Closed-walk bounds for the Kitaev model on a modulated hyperoctagon lattice, K = (3, 2, 1)

Spins 1/2, with their three Pauli matrices Γ, sit on an infinite hyperoctagon lattice with a periodic pattern of couplings. Its 3D cell has eight sites (A1 to A4, B1 to B4), and A4(−1,0,0) is A4 shifted by (−1,0,0) cells. Each cell's twelve bonds form three symmetry classes:
class 1, K₁ = 3: A1–A2, A1–A3, A2–A4, A3–A4(−1,0,0) (making chains)
class 2, K₂ = 2: B1–B2(0,0,−1), B1–B3(0,1,0), B2–B4(0,1,0), B3–B4(−1,0,−1) (making chains)
class 3, K₃ = 1: A1–B1, A2–B2, A3–B3, A4–B4 (making dimers)
A site uses a different Γ for each of its bonds in H = Σ K ΓᵢΓⱼ. Bound the ground-state energy per site, e, without assuming a flux sector.

Bounds are rounded outwards (lower ones down, upper ones up). Gaps come from the printed bounds.

Kitaev's mapping turns H into free Majorana fermions with conserved bond signs uᵢⱼ = −uⱼᵢ = ±1. For the best signs, e = −⟨|ε|⟩/2, averaged over the eigenvalues ε of Mᵢⱼ = iKuᵢⱼ. Row sums show |ε| ≤ 7. The moments μₙ = ⟨εⁿ⟩ count closed walks, and odd loops cancel against their reverses. Let w₁, w₂, w₃, w₄, w₅, w₆ be the mean product of iu around these loops, from −1 (π flux) to 1:
w₁: A1–A2–A4–A3(1,0,0)–B3(1,0,0)–B4(0,0,−1)–B2(0,−1,−1)–B1(0,−1,0)–B3–A3, four decagons a cell
w₂: A1–A2–A4–A3(1,0,0)–B3(1,0,0)–B4(0,0,−1)–A4(0,0,−1)–A2(0,0,−1)–B2(0,0,−1)–B1, four decagons a cell
w₃: A1–A3–B3–B1(0,−1,0)–B2(0,−1,−1)–B4(0,0,−1)–A4(0,0,−1)–A2(0,0,−1)–B2(0,0,−1)–B1, four decagons a cell
w₄: A1–A2–A4–B4–B3(1,0,1)–A3(1,0,1)–A4(0,0,1)–A2(0,0,1)–A1(0,0,1)–A3(0,0,1)–B3(0,0,1)–B4(−1,0,0)–A4(−1,0,0)–A3, four 14-site loops a cell
w₅: A3–B3–B1(0,−1,0)–B2(0,−1,−1)–B4(0,0,−1)–B3(1,0,0)–A3(1,0,0)–A4–B4–B2(0,−1,0)–B1(0,−1,1)–B3(0,0,1)–B4(−1,0,0)–A4(−1,0,0), four 14-site loops a cell
w₆: A1–A3–A4(−1,0,0)–B4(−1,0,0)–B3(0,0,1)–A3(0,0,1)–A1(0,0,1)–B1(0,0,1)–B3(0,1,1)–B4(−1,1,0)–A4(−1,1,0)–A3(0,1,0)–B3(0,1,0)–B1, four 14-site loops a cell
With ΣK² = 19 at A1 and 9 at B1,
  μ₂ = 14
  μ₄ = 344
  μ₆ = 10226
  μ₈ = 332832
  μ₁₀ = 11364294 + 12960w₁ + 3240w₂ + 1440w₃
  μ₁₂ = 398899592 + 1337472w₁ + 396576w₂ + 158976w₃
  μ₁₄ = 14247735866 + 89014464w₁ + 30495528w₂ + 11204928w₃ + 367416w₄ + 32256w₅ + 18144w₆

Cauchy–Schwarz gives e ≥ −√μ₂/2 ≥ −1.8709. An even polynomial that touches t = |ε| from above at 5/2 and 11/2 uses more:
  940775 + 242124t² − 5552t⁴ + 64t⁶ − 901120t = (2t − 5)²(2t − 11)²(311 + 64t + 4t²) ≥ 0.
Averaging gives 901120⟨|ε|⟩ ≤ 3075087 for any flux. So e ≥ −3075087/1802240 > −1.7063.

For a trial sector, take u = 1 along each bond as listed, but −1 on A2–A4 and B1–B2(0,0,−1), repeated in every cell. Then w₁ = 1, w₂ = −1, w₃ = −1, w₄ = 1, w₅ = 1 and w₆ = 1, and this sector has μ₄ = 344 and μ₆ = 10226. Hölder's inequality gives e ≤ −√(μ₂³/μ₄)/2 ≤ −1.4121, and polynomials under |ε| of degree 8, 12, 16, 20 and 32 give −1.5638, −1.6053, −1.6246, −1.6327 and −1.6438. An uncertified band sum is −1.6500.

Any even polynomial above |ε| on [0, 7] bounds e from below once every loop is given its worst flux. A linear program picks one of each degree, and Sturm's theorem checks it. The last two columns describe the uncertified optimum, and like the gap they use the loop relations.
degree | loop types | e ≥ | with loop relations | relative gap to −1.6438 | touches at t | w₁, w₂, w₃, w₄
2 | 0 | −1.8709 | −1.8709 | 14% | 3.7 | –
4 | 0 | −1.7718 | −1.7718 | 7.8% | 3.1, 7.0 | –
6 | 0 | −1.7052 | −1.7052 | 3.7% | 2.3, 5.6 | –
8 | 0 | −1.6913 | −1.6913 | 2.9% | 2.1, 5.2, 7.0 | –
10 | 3 | −1.6722 | −1.6722 | 1.7% | 1.6, 4.1, 6.0 | 1, 1, 1
12 | 3 | −1.6685 | −1.6685 | 1.5% | 1.5, 3.9, 5.9, 7.0 | 1, 1, 1
14 | 6 | −1.6630 | −1.6630 | 1.2% | 1.3, 3.4, 5.0, 6.1 | 1, 1, 1, 1
16 | 19 | −1.6614 | −1.6612 | 1.1% | 1.2, 3.2, 4.7, 6.0, 7.0 | 1, 1, 1, 1
18 | 50 | −1.6587 | −1.6576 | 0.84% | 1.1, 2.7, 4.2, 5.6, 6.2 | 1, 1, 1, 1
20 | 98 | −1.6581 | −1.6566 | 0.78% | 1.0, 2.6, 4.1, 5.4, 6.1, 7.0 | 1, 1, 1, 1
The 2870 loop relations at degree 20 are among the linear inequalities that follow when two loops' signs fix that of a third.

The best lower bound is the table's entry for degree 20 with loop relations, from a separate polynomial that isn't printed. So −1.6566 ≤ e ≤ −1.6438. The 0.0128 between the bounds is too wide for this energy argument to fix the sign of w₁, w₂ or w₃. Only w₁, w₂ and w₃ were tested in this way.